Building the Kantorovich potential of four electrons on 9 sites of a square lattice

A finite lattice model has four electrons, at most two per site. The sites are A (4,0), B (0,1), C (1,1), D (2,1), E (3,1), F (4,1), G (3,2), H (4,2), J (3,3):

          A
  B C D E F
        G H
        J

The Coulomb pair energy 60/r is rounded to w = 60, 42, 30, 27, 21, 20, 19, 17, 15, 15 at squared distances r² = 1, 2, 4, 5, 8, 9, 10, 13, 16, 17. A pair on one site has w = 180. The mean occupations are ρ = A 0.5, B 0.3, C 0.2, D 0.3, E 0.6, F 0.7, G 0.7, H 0.4, J 0.3. A plan is a mixture of configurations (lists of occupied sites) with these means, and V is the least mean repulsion of any plan. No quantum state with these occupations has less.

The pair energies are
    A   B   C   D   E   F   G   H   J
A 180  15  19  27  42  60  27  30  19
B     180  60  30  20  15  19  15  17
C         180  60  30  20  27  19  21
D             180  60  30  42  27  27
E                 180  60  60  42  30
F                     180  42  60  27
G                         180  60  60
H                             180  42
J                                 180

Given any potential u on the sites, call a configuration's repulsion minus its sum of u its net energy. If c is the lowest of the 414 net energies, averaging gives V ≥ c + Σ u_i ρ_i. Start from the Fermi–Amaldi potential, 3/4 of Σ_j w_ij ρ_j, rounded: u = A 158, B 97, C 110, D 145, E 202, F 203, G 203, H 169, J 132. The lowest is BEFG, with c = 216 − 97 − 202 − 203 − 203 = −489, so V ≥ −489 + 686.2 = 197.2.

If every lowest configuration has at most k electrons in a set S, but ρ(S) > k, raising u on S by δ gains δ(ρ(S) − k), until a fuller configuration ties. Each step scans many sets for an S with a large gain. It lists the configurations that are lowest, then one that ties with them soonest and its present net energy. A site written twice counts double, and is raised by 2δ.
1. S = ACDEHJ has ρ = 2.3 but gets 1 from BEFG. ADFG has 2 there, at 228 − 158 − 145 − 203 − 203 = −481, so δ = 8. Now u = (166, 97, 118, 153, 210, 203, 203, 177, 140), c = −497, V ≥ 207.6.
2. S = BCDHJ has ρ = 1.5 but gets 1 from ADFG, BEFG. ACEH has 2 there, at 182 − 166 − 118 − 210 − 177 = −489, so δ = 8. Now u = (166, 105, 126, 161, 210, 203, 203, 185, 148), c = −505, V ≥ 211.6.
3. S = FGHJ has ρ = 2.1 but gets at most 2 from ACEH, ADFG, BEFG. DFGH has 3 there, at 261 − 161 − 203 − 203 − 185 = −491, so δ = 14. Now u = (166, 105, 126, 161, 210, 217, 217, 199, 162), c = −533, V ≥ 213.
4. S = CJ has ρ = 0.5 but gets none from ADFG, BEFG, DFGH. AEHJ has 1 there, at 205 − 166 − 210 − 199 − 162 = −532, so δ = 1. Now u = (166, 105, 127, 161, 210, 217, 217, 199, 163), c = −533, V ≥ 213.5.
5. S = BCDJ has ρ = 1.1 but gets 1 from ADFG, AEHJ, BEFG, DFGH. DFGJ has 2 there, at 228 − 161 − 217 − 217 − 163 = −530, so δ = 3. Now u = (166, 108, 130, 164, 210, 217, 217, 199, 166), c = −536, V ≥ 213.8.
6. S = C has ρ = 0.2 but gets none from ADFG, AEHJ, BEFG, DFGH, DFGJ. ACFG has 1 there, at 195 − 166 − 130 − 217 − 217 = −535, so δ = 1. Now u = (166, 108, 131, 164, 210, 217, 217, 199, 166), c = −536, V ≥ 214.
7. S = ABBCCDDEH has ρ = 3.1 but gets at most 3 from ACFG, ADFG, AEHJ, BEFG, CEFG, CEFJ, CFGH, DFGH, DFGJ. ADGH has 4 there, at 213 − 166 − 164 − 217 − 199 = −533, so δ = 3. Now u = (169, 114, 137, 170, 213, 217, 217, 202, 166), c = −545, V ≥ 214.3.

The lowest configurations can now be mixed into ρ, and such a plan attains the bound:
probability | configuration | repulsion | sum of u
0.3 | BEFG | 20 + 15 + 19 + 60 + 60 + 42 = 216 | 761
0.2 | ADFG | 27 + 60 + 27 + 30 + 42 + 42 = 228 | 773
0.2 | AEHJ | 42 + 30 + 19 + 42 + 30 + 42 = 205 | 750
0.1 | ADGH | 27 + 27 + 30 + 42 + 27 + 60 = 213 | 758
0.1 | CEFJ | 30 + 20 + 21 + 60 + 30 + 27 = 188 | 733
0.1 | CFGH | 20 + 27 + 19 + 42 + 60 + 60 = 228 | 773
Hence V = 0.3·216 + 0.2·228 + 0.2·205 + 0.1·213 + 0.1·188 + 0.1·228 = 214.3, which is 243.09 below the mean field, ½Σ_ij w_ij ρ_i ρ_j = 457.39. Relative to that 243.09, the gap was 7.0% initially, 1.1% after step 2, 0.33% after step 4 and 0.12% after step 6.

An error in the potential leaves the bound valid, at this price:
change | a lowest configuration | change in c | change in Σ u_i ρ_i | loss
u_F + 5 | ACFG | −5 | 3.5 | 1.5
u_F − 5 | ADGH | 0 | −3.5 | 3.5
u_E + 5 | AEHJ | −5 | 3 | 2
u_E − 5 | ACFG | 0 | −3 | 3
u_H + 5 | ADGH | −5 | 2 | 3
u_H − 5 | ACFG | 0 | −2 | 2
u_D + 5 | ADFG | −5 | 1.5 | 3.5
u_D − 5 | ACFG | 0 | −1.5 | 1.5